17 + 2 unequal charges on the sphere S² with the Coulomb repulsion 1/r

19 classical particles lie on the unit sphere in ℝ³: 17 of kind A with charge q = 1 and 2 of kind B with charge q = 3. A pair at chord distance r has the energy qq′ times 1/r. Enclose the lowest total energy E₀.

Bounds are rounded outwards (lower ones down, upper ones up). Unless stated otherwise, gaps come from the printed bounds, and shares of the gap are rounded so that they add up.

With t = x·y = 1 − r²/2, two unit charges have f(t) = 1/(2 − 2t)^(1/2). The zonal polynomials of S² are P₁ = t, P₂ = (3t² − 1)/2, P₃ = (5t³ − 3t)/2, P₄ = (35t⁴ − 30t² + 3)/8, … By the addition theorem, Σ_ij z_i z_j P_k(t_ij) ≥ 0 for any weights z.

First take z = q. Then any h = Σ c_k P_k ≤ f with c₁, c₂, … ≥ 0 gives E₀ ≥ [529c₀ − 35h(1)]/2, as Σq = 23 and Σq² = 35. That is the Delsarte–Yudin problem for M = 529/35 ≈ 15.114 equal particles. If their low multipoles vanished, a particle's partners would have Σ t^j = M⟨t^j⟩ − 1, with the uniform average ⟨t^j⟩, that is −1, 4.0381, −1, 2.0229, −1, 1.1592, … The best h of degree m touches f at the nodes t of their Gauss or Radau rule, with weights w, and proves 17.5 Σ w f. The table uses the unrounded t and w.
m | t (w) | f(t) | lower bound
1 | −0.071 (14.11) | 0.6833 | 168.7
2 | −1 (3.47), 0.232 (10.65) | 0.5000, 0.8067 | 180.6
3 | −0.620 (6.8), 0.441 (7.31) | 0.5555, 0.9454 | 187.08
4 | −1 (1.44), −0.384 (6.8), 0.521 (5.87) | 0.5000, 0.6010, 1.021 | 189.07
5 | −0.834 (3.15), −0.212 (5.81), 0.555 (5.15) | 0.5222, 0.6423, 1.060 | 189.68

A single h touches f at the same t for all pairs, whatever their charges. Instead give pairs of the kinds a and b their own h_ab = c_ab + Σ G_k[a, b] P_k ≤ f. If the matrices G_k are positive semidefinite, each multipole term T_k = ½ Σ_ij q_i q_j G_k[a_i, a_j] P_k(t_ij) is nonnegative, and E is a constant plus Σ_pairs qq′(f − h_ab) + Σ T_k. A certificate of degree 4, checked in interval arithmetic, is
h_AA = 0.84929 + 0.5889 P₁ + 0.364 P₂ + 0.1956 P₃ + 0.0712 P₄
h_AB = 0.82859 + 0.516 P₁ + 0.2704 P₂ + 0.1108 P₃ + 0.0278 P₄
h_BB = 0.80314 + 0.4522 P₁ + 0.2009 P₂ + 0.0628 P₃ + 0.0109 P₄
The G_k pass an exact positivity test, with determinants 4.5×10⁻⁵, 1.1×10⁻⁵, 7.0×10⁻⁶, 3.2×10⁻⁶. The constant is qq′c_ab for each pair, less ½q² Σ_k G_k[a, a] for each particle:
E₀ ≥ 136 × 0.84929 + 102 × 0.82859 + 9 × 0.80314 − 8.5 × 1.2197 − 9 × 0.7268 = 190.33923.

Semidefinite programs give the best certificates. The middle columns are the dual optimum's nearest shell with at least 0.05 partners, as t (partners), and are uncertified.
degree | A around A | A around B | B around B | lower bound | seconds
1 | −0.023 (16) | −0.12 (17) | −0.225 (1) | 168.9 | 0.07
2 | 0.297 (12.21) | 0.158 (12.39) | −0.005 (1) | 181.0 | 0.1
4 | 0.617 (6.28) | 0.384 (8.59) | 0.113 (0.21) | 190.35 | 0.2
5 | 0.672 (5.01) | 0.406 (8.5) | −1 (1) | 191.483 | 0.2
7 | 0.687 (4.45) | 0.484 (6.57) | −0.899 (1) | 191.974 | 0.3
12 | 0.689 (4.41) | 0.486 (6.52) | −0.441 (0.61) | 191.989 | 0.6
20 | 0.689 (4.41) | 0.486 (6.5) | −0.449 (0.74) | 191.990 | 1.1

The best of 800 numerical descents (point group C1) has its nearest pairs in these ranges (up to four in a row).
pairs | t (partners) | energy of all such pairs
A around A | 0.75 to 0.45 (4.59), 0.36 to 0.35 (0.24), 0.27 to −0.33 (5.76), −0.4 to −0.99 (5.41) | 110.486
A around B | 0.52 to 0.41 (6.5), −0.01 to −0.05 (1), −0.15 to −0.31 (5), −0.68 to −0.91 (4) | 76.251
B around B | −0.39 (1) | 5.395
So 191.990 ≤ E₀ ≤ 192.132. Relative to the correlation energy (the 54.87 saved over random positions), the gap is 4.5% with a single h of degree 5, and with matrices 42% at degree 1, 20% at 2, 3.2% at 4, 1.2% at 5, 0.29% at 7, 0.26% at 12 and 0.26% at 20.

From unrounded values, the last gap comes from f − h on AA pairs (38%), T₇ (15%), f − h on AB pairs (12%), T₆ (10%) and other terms, each no larger (25% in all). In the degree-20 certificate, the top eigenvectors of G₁, G₂, …, times the charges, weight a B 2.5, 2.01, 1.43, 0.74, −0.01, −0.85 times as much as an A, against the charge ratio 3.